Bounds without integrals for an oscillator with a non-polynomial term in three dimensions

(a) A particle in three dimensions has H = −∇² + V with V = 4r² − 1/(1 + r²) + 6/(1 + r²)² (ħ²/2m = 1). E₀ is its lowest energy. Enclose E₀ between the extremes of local energies.
(b) As in (a), with V = 4r² − 2/(1 + r²) + 6/(1 + r²)².
(c) As in (a), with V = 4r² − 16/(1 + r²) + 6/(1 + r²)².

Bounds are rounded outwards (lower ones down, upper ones up). Gaps and percentages come from the rounded numbers as printed.

(a) The ground state has no node, so work among radial states. Here ∇²ψ = ψ″ + 2ψ′/r, with weight r². Put y = 1/(1 + r²) ∈ (0, 1], so that y′ = −2ry², r² = 1/y − 1 and V = 4/y − 4 − y + 6y².

The positive function φ = exp(−∫W dr) has the local energy U = Hφ/φ = V + div W − W², where div W = W′ + 2W/r. Barta's inequality gives E₀ ≥ inf U. If φ has finite energy, its energy is an average of U, so E₀ ≤ sup U too.

With W = r(a + by²), U = (4 − a²)/y + a² + 3a − 4 − (2ab + 1)y + (2ab − b + 6)y² + (4b − b²)y³ + b²y⁴, and inf U is largest near a = 1.82 and b = −0.922. For W = r(9/5 − 9y²/10),
  div W = 27/5 + 9y²/10 − 18y³/5 and W² = 81/(25y) − 81/25 − 81y/25 + 81y²/25 + 81y³/100 − 81y⁴/100
  U = 19/(25y) + 116/25 + 56y/25 + 183y²/50 − 441y³/100 + 81y⁴/100
  y(U − 192/25) = 19/25 − 76y/25 + 56y²/25 + 183y³/50 − 441y⁴/100 + 81y⁵/100 = (y − 1/2)²[(1 − y)[y(279/100 − 81y/100) + 1173/400] + 13/200] + (17/1600 − 11y/1600) ≥ 0
so E₀ ≥ 192/25 = 7.68.

The same form can make sup U small instead. For W = r(2 − 3y²/2),
  div W = 6 + 3y²/2 − 6y³ and W² = 4/y − 4 − 6y + 6y² + 9y³/4 − 9y⁴/4
  U = 6 + 5y + 3y²/2 − 33y³/4 + 9y⁴/4
  97/12 − U = 25/12 − 5y − 3y²/2 + 33y³/4 − 9y⁴/4 = (y − 2/3)²[y(21/4 − 9y/4) + 7/6] + (16/3)(y − 13/24)² ≥ 0
so E₀ ≤ 97/12 < 8.084. Here W → ∞ as r → ∞, so φ decays.

With W = r(a + by + ky²), U = (4 − a²)/y + a² − 2ab + 3a − 4 + (2ab − 2ak − b² + b − 1)y + (2ak + b² − 2bk + 2b − k + 6)y² + (2bk − k² + 4k)y³ + k²y⁴, and inf U is largest near a = 2.00, b = −0.529 and k = −0.545. For W = r(2 − 21y/40 − 11y²/20),
  div W = 6 − 21y/40 − y²/2 − 11y³/5 and W² = 4/y − 61/10 + 281y/1600 + 4003y²/1600 − 11y³/40 − 121y⁴/400
  U = 81/10 − 2721y/1600 + 4797y²/1600 − 77y³/40 + 121y⁴/400
  U − 311/40 = (1 − y)[(y − 1/2)²(13/10 − 121y/400) + y²/50] ≥ 0
so E₀ ≥ 311/40 = 7.775.

So 7.775 ≤ E₀ ≤ 8.084, a gap of 8.0% of the zero-point energy (3.84). Numerically (uncertified) E₀ ≈ 7.7887. On the same scale the lower bounds 7.680 and 7.775 miss it by 2.8% and 0.36%, and the upper by 7.7%.

(b) Put y = 1/(1 + r²) ∈ (0, 1], so that y′ = −2ry², r² = 1/y − 1 and V = 4/y − 4 − 2y + 6y².

With W = r(a + by²), U = (4 − a²)/y + a² + 3a − 4 − (2ab + 2)y + (2ab − b + 6)y² + (4b − b²)y³ + b²y⁴, and inf U is largest near a = 1.87 and b = −0.822. For W = r(37/20 − 4y²/5),
  div W = 111/20 + 4y²/5 − 16y³/5 and W² = 1369/(400y) − 1369/400 − 74y/25 + 74y²/25 + 16y³/25 − 16y⁴/25
  U = 231/(400y) + 1989/400 + 24y/25 + 96y²/25 − 96y³/25 + 16y⁴/25
  y(U − 178/25) = 231/400 − 859y/400 + 24y²/25 + 96y³/25 − 96y⁴/25 + 16y⁵/25 = (y − 1/2)²[(1 − y)[y(64/25 − 16y/25) + 52/25] + 263/2400] + (121/2400)(y − 17/22)² ≥ 0
so E₀ ≥ 178/25 = 7.12.

The same form can make sup U small instead. For W = r(2 − y²),
  div W = 6 + y² − 4y³ and W² = 4/y − 4 − 4y + 4y² + y³ − y⁴
  U = 6 + 2y + 3y² − 5y³ + y⁴
  89/12 − U = 17/12 − 2y − 3y² + 5y³ − y⁴ = y(y − 2/3)²(11/3 − y) + (7/3)(y − 7/9)² + 5/972 ≥ 0
so E₀ ≤ 89/12 < 7.417. Here W → ∞ as r → ∞, so φ decays.

So 7.120 ≤ E₀ ≤ 7.417, a gap of 7.4% of the zero-point energy (3.99). Numerically (uncertified) E₀ ≈ 7.2028. On the same scale the lower bound misses it by 2.1%, and the upper by 5.4%.

(c) Put y = 1/(1 + r²) ∈ (0, 1], so that y′ = −2ry², r² = 1/y − 1 and V = 4/y − 4 − 16y + 6y².

With W = r(a + by), U = (4 − a²)/y + a² − 2ab + 3a − 4 + (2ab − b² + b − 16)y + (b² + 2b + 6)y², and inf U is largest near a = 2.00 and b = 0.950. For W = r(2 + y),
  div W = 6 + y + 2y² and W² = 4/y − 3y − y²
  U = 2 − 12y + 9y²
  U + 2 = 4 − 12y + 9y² = 9(y − 2/3)² ≥ 0
so E₀ ≥ −2.

The same form can make sup U small instead. For W = r(62/25 + 3y/10),
  div W = 186/25 + 3y/10 + 3y²/5 and W² = 3844/(625y) − 2914/625 − 699y/500 − 9y²/100
  U = −1344/(625y) + 5064/625 − 7151y/500 + 669y²/100
  y(−49/30 − U) = 1344/625 − 36509y/3750 + 7151y²/500 − 669y³/100 = (y − 11/20)²(6693/1000 − 669y/100) + (1/4)(y − 7/10)² + 1307/400000 + 7y/24000 ≥ 0
so E₀ ≤ −49/30 < −1.633. Here W → ∞ as r → ∞, so φ decays.

With W = r(a + by + ky²), U = (4 − a²)/y + a² − 2ab + 3a − 4 + (2ab − 2ak − b² + b − 16)y + (2ak + b² − 2bk + 2b − k + 6)y² + (2bk − k² + 4k)y³ + k²y⁴, and inf U is largest near a = 2.00, b = 1.51 and k = −0.771. For W = r(2 + 3y/2 − 3y²/4),
  div W = 6 + 3y/2 + 15y²/4 − 3y³ and W² = 4/y + 2 − 27y/4 − 3y²/2 + 45y³/16 − 9y⁴/16
  U = −31y/4 + 45y²/4 − 93y³/16 + 9y⁴/16
  U + 357/200 = (y − 3/5)²[(1 − y)(183/40 − 9y/16) + 4919/38400] + (6889/38400)(y − 297/415)² ≥ 0
so E₀ ≥ −357/200 = −1.785.

So −1.785 ≤ E₀ ≤ −1.633, a gap of 1.8% of the zero-point energy (8.26). Numerically (uncertified) E₀ ≈ −1.7433. On the same scale the lower bounds −2.000 and −1.785 miss it by 3.1% and 0.50%, and the upper by 1.3%.